Ternary alloy on the sodalite net: how to share the energy among clusters

The infinite sodalite net has sites (2,1,0), (1,2,0), (2,0,1), (0,2,1), (1,0,2), (0,1,2), repeated with periods (2,2,2), (2,−2,2) and (−2,2,2), with metric R² = x² + y² + z². Each site holds an atom X, Y or Z. An X or Y has the energy −μ, and a pair of them has V, labelled by its symmetry class and species. Z has no energy.

class | R² | example | pairs per site
1 | 2 | (2,1,0) to (1,2,0) | 2
2 | 4 | (2,−1,0) to (2,1,0) | 1

Bound the ground-state energy per site, E₀, for (V₁_XX, V₁_YY, V₁_XY, V₂_XX, V₂_YY, V₂_XY, μ_X, μ_Y) = (3, 3, 2, 2, −1, −1, 6, 1), (3, 1, 1, 1, 1, 2, 7, 6) and (−3, 3, −3, 1, 2, −1, 2, 3).

With θ and P the fractions of sites and of ordered pairs that hold those species, the energy per site is E = 2V₁_XX P₁_XX + 2V₁_YY P₁_YY + 4V₁_XY P₁_XY + V₂_XX P₂_XX + V₂_YY P₂_YY + 2V₂_XY P₂_XY − μ_X θ_X − μ_Y θ_Y. If a cluster's energy ε averages to E over its symmetry images, then E₀ ≥ min ε. Equal shares divide each coefficient by the number of such terms in the cluster. Optimized shares, from a linear program, move weight between terms that are congruent under the lattice's symmetries. Consistent marginals also allow differences of congruent products that are not in H, which average to zero too. Every bound is checked exactly on all states. The clusters need not be nested, and a site's letter also stands for its value.

sites | cluster | terms in θ_X, θ_Y, P₁_XX, P₁_YY, P₁_XY, P₂_XX, P₂_YY, P₂_XY | states up to symmetry
4 | a (2,0,−1), b (2,−1,0), c (2,1,0), d (2,0,1) | 4, 4, 4, 4, 8, 2, 2, 4 | 21
5 | a (2,0,−1), b (2,1,0), c (1,2,0), d (3,2,0), e (2,0,1) | 5, 5, 4, 4, 8, 2, 2, 4 | 63
7 | a (2,0,−1), b (2,−1,0), c (2,1,0), d (1,2,0), e (3,2,0), f (2,3,0), g (2,0,1) | 7, 7, 8, 8, 16, 4, 4, 8 | 513
8 | a (−2,0,−1), b (2,0,−1), c (−2,−1,0), d (2,−1,0), e (−2,1,0), f (2,1,0), g (−2,0,1), k (2,0,1) | 8, 8, 8, 8, 16, 4, 4, 8 | 549

The 4-site cluster can be checked by hand. The table below lists its states up to symmetry, with their sums of the terms in θ_X, θ_Y, P₁_XX, P₁_YY, P₁_XY, P₂_XX, P₂_YY, P₂_XY, and their energies.
For (3, 3, 2, 2, −1, −1, 6, 1), equal shares for (θ_X, θ_Y, P₁_XX, P₁_YY, P₁_XY, P₂_XX, P₂_YY, P₂_XY) are (−3/2, −1/4, 3/2, 3/2, 1, 1, −1/2, −1/2), which gives ε₁ ≥ −9/4.
For (3, 1, 1, 1, 1, 2, 7, 6), equal shares are (−7/4, −3/2, 3/2, 1/2, 1/2, 1/2, 1/2, 1), which gives ε₂ ≥ −7/2.
For (−3, 3, −3, 1, 2, −1, 2, 3), equal shares are (−1/2, −3/4, −3/2, 3/2, −3/2, 1/2, 1, −1/2), which gives ε₃ ≥ −33/4.

abcd | sums of its terms | 4ε₁ | 4ε₂ | 4ε₃
ZZZZ | 0, 0, 0, 0, 0, 0, 0, 0 | 0 | 0 | 0
ZZZX | 1, 0, 0, 0, 0, 0, 0, 0 | −6 | −7 | −2
ZZZY | 0, 1, 0, 0, 0, 0, 0, 0 | −1 | −6 | −3
ZZXX | 2, 0, 1, 0, 0, 0, 0, 0 | −6 | −8 | −10
ZZXY | 1, 1, 0, 0, 1, 0, 0, 0 | −3 | −11 | −11
ZZYY | 0, 2, 0, 1, 0, 0, 0, 0 | 4 | −10 | 0
ZXXZ | 2, 0, 0, 0, 0, 1, 0, 0 | −8 | −12 | −2
ZXXX | 3, 0, 2, 0, 0, 1, 0, 0 | −2 | −7 | −16
ZXXY | 2, 1, 0, 0, 2, 1, 0, 0 | −1 | −14 | −17
ZXYZ | 1, 1, 0, 0, 0, 0, 0, 1 | −9 | −9 | −7
ZXYX | 2, 1, 1, 0, 1, 0, 0, 1 | −5 | −8 | −21
ZXYY | 1, 2, 0, 1, 1, 0, 0, 1 | 0 | −11 | −10
ZYYZ | 0, 2, 0, 0, 0, 0, 1, 0 | −4 | −10 | −2
ZYYX | 1, 2, 0, 0, 2, 0, 1, 0 | −2 | −13 | −16
ZYYY | 0, 3, 0, 2, 0, 0, 1, 0 | 7 | −12 | 7
XXXX | 4, 0, 4, 0, 0, 2, 0, 0 | 8 | 0 | −28
XXXY | 3, 1, 2, 0, 2, 1, 0, 1 | 3 | −5 | −33
XXYY | 2, 2, 1, 1, 2, 0, 0, 2 | 2 | −6 | −26
XYYX | 2, 2, 0, 0, 4, 1, 1, 0 | 4 | −14 | −28
XYYY | 1, 3, 0, 2, 2, 0, 1, 1 | 7 | −11 | −9
YYYY | 0, 4, 0, 4, 0, 0, 2, 0 | 16 | −12 | 20

For (3, 3, 2, 2, −1, −1, 6, 1), take species Y at (1,2,0), (0,3,2), (2,0,3); species X at (3,2,0), (2,0,1), (0,1,2); otherwise species Z, with periods (4,0,0), (0,4,0), (0,0,4) (12-site cell). Its moments (θ_X, θ_Y, P₁_XX, P₁_YY, P₁_XY, P₂_XX, P₂_YY, P₂_XY) are (1/4, 1/4, 0, 0, 0, 0, 0, 1/4), so E₀ ≤ −9/4. The table gives a lowest state of each cluster under equal shares, and its lower bounds. Gaps, in brackets, are relative to the ordering energy (a uniformly random configuration’s energy minus this one’s), −2/9 + 9/4 = 73/36. Consistent marginals gain nothing over optimized shares on these clusters. An entry “same” repeats the bound to its left.

sites | lowest state | equal | optimized
4 | ZXYZ | −9/4 | same
5 | XZXYY | −19/5 (76%) | −9/4
7 | XZZXYZY | −5/2 (12%) | −9/4
8 | ZZXXYYZZ | −9/4 | same

So E₀ = −9/4. On 5 sites equal shares pick XZXYY, which, averaged over the cluster's symmetries, gives ⟨bʸ⟩ = 0 but ⟨aʸ⟩ = 1/2 (aˣ is 1 if a holds X, and otherwise 0), although these are congruent.

For (3, 1, 1, 1, 1, 2, 7, 6), take species Y at (1,2,0), (2,0,1), (0,3,2); species Z at (3,2,0), (0,1,2), (2,0,3); otherwise species X, with periods (4,0,0), (0,4,0), (0,0,4) (12-site cell). Its moments are (1/2, 1/4, 0, 0, 1/4, 1/2, 0, 0), so E₀ ≤ −7/2. Gaps, in brackets, are relative to the ordering energy, −7/3 + 7/2 = 7/6. Consistent marginals gain nothing over optimized shares on these clusters.

sites | lowest state | equal | optimized
4 | ZXXY | −7/2 | same
5 | XZXXX | −23/5 (94%) | −7/2
7 | XYZXXYX | −59/14 (61%) | −7/2
8 | ZZXXXXYY | −7/2 | same

So E₀ = −7/2. On 5 sites equal shares pick XZXXX, which gives ⟨bˣ⟩ = 0 but ⟨aˣ⟩ = 1.

For (−3, 3, −3, 1, 2, −1, 2, 3), take species Y at (2,1,0), (0,2,1), (1,0,2); otherwise species X, with periods (4,0,0), (0,4,0), (0,0,4) (12-site cell). Its moments are (3/4, 1/4, 1/2, 0, 1/4, 1/2, 0, 1/4), so E₀ ≤ −33/4. Gaps, in brackets, are relative to the ordering energy, −26/9 + 33/4 = 193/36. Consistent marginals gain nothing over optimized shares on these clusters.

sites | lowest state | equal | optimized
4 | XXXY | −33/4 | same
5 | XXXYY | −47/5 (21%) | −26/3 (7.8%)
7 | XXXXXYY | −58/7 (0.67%) | −33/4
8 | XXXXXXYY | −33/4 | same

So E₀ = −33/4. On 5 sites equal shares pick XXXYY, which gives ⟨aˣbʸ⟩ = 0 but ⟨aʸbˣ⟩ = 1/2.

The linear programs for the two largest clusters took 0.2 s on 7 sites and 0.2 s on 8 sites.